A sum of squares for the cluster model in a field on an infinite decorated chain of three sites per cell

Each site has a spin ½ with Pauli matrices X, Y, Z, and a string is a product of these. H is the sum of h over all shifts of the site numbers by multiples of 3. Enclose the ground-state energy per cell, e₀, for
  (a) h = −Z₁Z₂Z₃X₄Z₅Z₆Z₇ − 3Z₁X₂Z₄ − 3Z₁X₃Z₄ − X₁ − 3X₂ − 3X₃
  (b) h = −Z₁Z₂Z₃X₄Z₅Z₆Z₇ − Z₁X₂Z₄ − Z₁X₃Z₄ − X₁ − X₂ − X₃
  (c) h = −2Z₁Z₂Z₃X₄Z₅Z₆Z₇ − 3Z₁X₂Z₄ − 3Z₁X₃Z₄ − 2X₁ − X₂ − X₃

Bounds are rounded outwards (lower ones down, upper ones up). Unless stated otherwise, percentages come from the rounded numbers as printed.

(a) Giving each term its own lowest eigenvalue, e₀ ≥ −14. The aim is to write the energy as a constant plus squares A†A, whose means cannot be negative. H is unchanged by shifts. Average the ground state over them, and write ≃ between operators that then have equal means. In A†A, two strings with real coefficients leave a cross term only if they commute, and a relative factor i reverses that. Take
  A₁ = 6Z₄X₅Z₇ − iY₄X₅Z₇ − 3Z₁X₂X₅Z₇ − 3Z₁X₃X₅Z₇
    A₁†A₁ = 55 − 12X₄ − 36Z₁X₂Z₄ − 36Z₁X₃Z₄ + 18X₂X₃ ≃ 55 − 12X₁ − 36Z₁X₂Z₄ − 36Z₁X₃Z₄ + 18X₂X₃
  A₂ = 6Z₄ − 3X₂Z₄ − 3Z₄X₆ − iZ₁Z₂Z₃Y₄Z₅Z₆Z₇
    A₂†A₂ = 55 − 36X₂ − 36X₆ − 12Z₁Z₂Z₃X₄Z₅Z₆Z₇ + 18X₂X₆ ≃ 55 − 36X₂ − 36X₃ − 12Z₁Z₂Z₃X₄Z₅Z₆Z₇ + 18X₂X₆
Let W = A₁†A₁ + A₂†A₂, and compare it with the energy term by term:
operator | coefficient in W | in 12h
Z₁Z₂Z₃X₄Z₅Z₆Z₇ | −12 | −12
Z₁X₂Z₄ | −36 | −36
Z₁X₃Z₄ | −36 | −36
X₁ | −12 | −12
X₂ | −36 | −36
X₃ | −36 | −36
X₂X₃ | 18 | 0
X₂X₆ | 18 | 0
1 | 55 + 55 = 110 | 0
So 12h ≃ W − 110 − 18X₂X₃ − 18X₂X₆. As ⟨W⟩ ≥ 0 and no string's mean exceeds 1 in size, e₀ ≥ (−110 − 18 − 18)/12 = −73/6 ≥ −12.1667.

For an upper bound, take the uniform mixture with X₂ = X₃ = Z₁X₂Z₄ = 1, repeated every three sites. Only products of the fixed strings have nonzero means, so ⟨Z₁Z₂Z₃X₄Z₅Z₆Z₇⟩ = ⟨X₁⟩ = 0, ⟨Z₁X₃Z₄⟩ = 1. This gives ⟨h⟩ = −3 − 3 − 3 − 3 = −12.

Hence −12.1667 ≤ e₀ ≤ −12, a gap of 1.4% of the trial energy's depth below the spectrum's mean (at 0). A ring of 12 sites gives −12.084 (uncertified). Of the unrounded lower bound's slack in that ring, in shares rounded to add up, the squares in turn hold 50%, 37%, and the leftover terms 13%.

(b) Term by term, e₀ ≥ −6. Average as before. Take
  A₁ = 2 − Z₁X₂Z₄ − X₁ − Z₁X₂X₆Z₇
    A₁² = 7 − 4Z₁X₂Z₄ − 4X₁ − 4Z₁X₂X₆Z₇ + 2Z₄X₆Z₇ ≃ 7 − 4Z₁X₂Z₄ − 4X₁ − 4Z₁X₂X₆Z₇ + 2Z₁X₃Z₄
  A₂ = 2 − 3Z₄X₆Z₇ + iY₄X₆Z₇ + Z₁X₂X₆Z₇
    A₂†A₂ = 15 − 12Z₄X₆Z₇ + 4Z₁X₂X₆Z₇ − 6X₄ − 6Z₁X₂Z₄ ≃ 15 − 12Z₁X₃Z₄ + 4Z₁X₂X₆Z₇ − 6X₁ − 6Z₁X₂Z₄
  A₃ = 2 − Z₁Z₂Z₃X₄Z₅Z₆Z₇ − X₅ − X₆
    A₃² = 7 − 4Z₁Z₂Z₃X₄Z₅Z₆Z₇ − 4X₅ − 4X₆ + 2X₅X₆ ≃ 7 − 4Z₁Z₂Z₃X₄Z₅Z₆Z₇ − 4X₂ − 4X₃ + 2X₂X₃
Let W = 2A₁² + 2A₂†A₂ + 5A₃²:
operator | in W | in 20h
Z₁Z₂Z₃X₄Z₅Z₆Z₇ | 5·(−4) = −20 | −20
Z₁X₂Z₄ | 2·(−4) + 2·(−6) = −20 | −20
Z₁X₃Z₄ | 2·2 + 2·(−12) = −20 | −20
X₁ | 2·(−4) + 2·(−6) = −20 | −20
X₂ | 5·(−4) = −20 | −20
X₃ | 5·(−4) = −20 | −20
Z₁X₂X₆Z₇ | 2·(−4) + 2·4 = 0 | 0
X₂X₃ | 5·2 = 10 | 0
1 | 2·7 + 2·15 + 5·7 = 79 | 0
So 20h ≃ W − 79 − 10X₂X₃. Thus e₀ ≥ (−79 − 10)/20 = −4.45.

For an upper bound, take these blocks side by side (unnormalized, with Z = 1 on ↑), repeated every three sites:
  |↑⟩ + 7|↓⟩ on site 1, with ⟨X₁⟩ = 7/25, ⟨Z₁⟩ = −24/25
  |↑⟩ + |↓⟩ on site 2, with ⟨X₂⟩ = 1, ⟨Z₂⟩ = 0
  |↑⟩ + |↓⟩ on site 3, with ⟨X₃⟩ = 1, ⟨Z₃⟩ = 0
A term's mean is the product of its parts' means in the blocks. This gives ⟨h⟩ = −(−24/25)·(−24/25) − (−24/25)·(−24/25) − 7/25 − 1 − 1 = −4.1232.

Hence −4.45 ≤ e₀ ≤ −4.1232, a gap of 7.9% of the trial energy's depth below the spectrum's mean (at 0). A ring of 12 sites gives −4.261. The squares hold 19%, 18%, 63%, and the leftover terms 0%.

(c) Term by term, e₀ ≥ −12. Average as before. Take
  A₁ = 6Z₁X₂Z₄ − 2iZ₁X₂Y₄ − 3X₂X₃ − 3Z₁X₂X₅Z₇
    A₁†A₁ = 58 − 24X₄ − 36Z₁X₃Z₄ − 36Z₄X₅Z₇ + 18Z₁X₃X₅Z₇ ≃ 58 − 24X₁ − 36Z₁X₃Z₄ − 36Z₁X₂Z₄ + 18Z₁X₃X₅Z₇
  A₂ = 3 − 2Z₁Z₂Z₃X₄Z₅Z₆Z₇ − X₂ − X₃
    A₂² = 15 − 12Z₁Z₂Z₃X₄Z₅Z₆Z₇ − 6X₂ − 6X₃ + 2X₂X₃
Let W = A₁†A₁ + 2A₂²:
operator | in W | in 12h
Z₁Z₂Z₃X₄Z₅Z₆Z₇ | 2·(−12) = −24 | −24
Z₁X₂Z₄ | −36 | −36
Z₁X₃Z₄ | −36 | −36
X₁ | −24 | −24
X₂ | 2·(−6) = −12 | −12
X₃ | 2·(−6) = −12 | −12
Z₁X₃X₅Z₇ | 18 | 0
X₂X₃ | 2·2 = 4 | 0
1 | 58 + 2·15 = 88 | 0
So 12h ≃ W − 88 − 18Z₁X₃X₅Z₇ − 4X₂X₃. Thus e₀ ≥ (−88 − 18 − 4)/12 = −55/6 ≥ −9.1667.

For an upper bound, take these blocks side by side, repeated every three sites:
  |↑⟩ + 7|↓⟩ on site 1, with ⟨X₁⟩ = 7/25, ⟨Z₁⟩ = −24/25
  |↑⟩ + |↓⟩ on site 2, with ⟨X₂⟩ = 1, ⟨Z₂⟩ = 0
  |↑⟩ + |↓⟩ on site 3, with ⟨X₃⟩ = 1, ⟨Z₃⟩ = 0
This gives ⟨h⟩ = −3·(−24/25)·(−24/25) − 3·(−24/25)·(−24/25) − 2·(7/25) − 1 − 1 = −8.0896.

Hence −9.1667 ≤ e₀ ≤ −8.0896, a gap of 13% of the trial energy's depth below the spectrum's mean (at 0). A ring of 12 sites gives −8.758. The squares hold 33%, 59%, and the leftover terms 8%.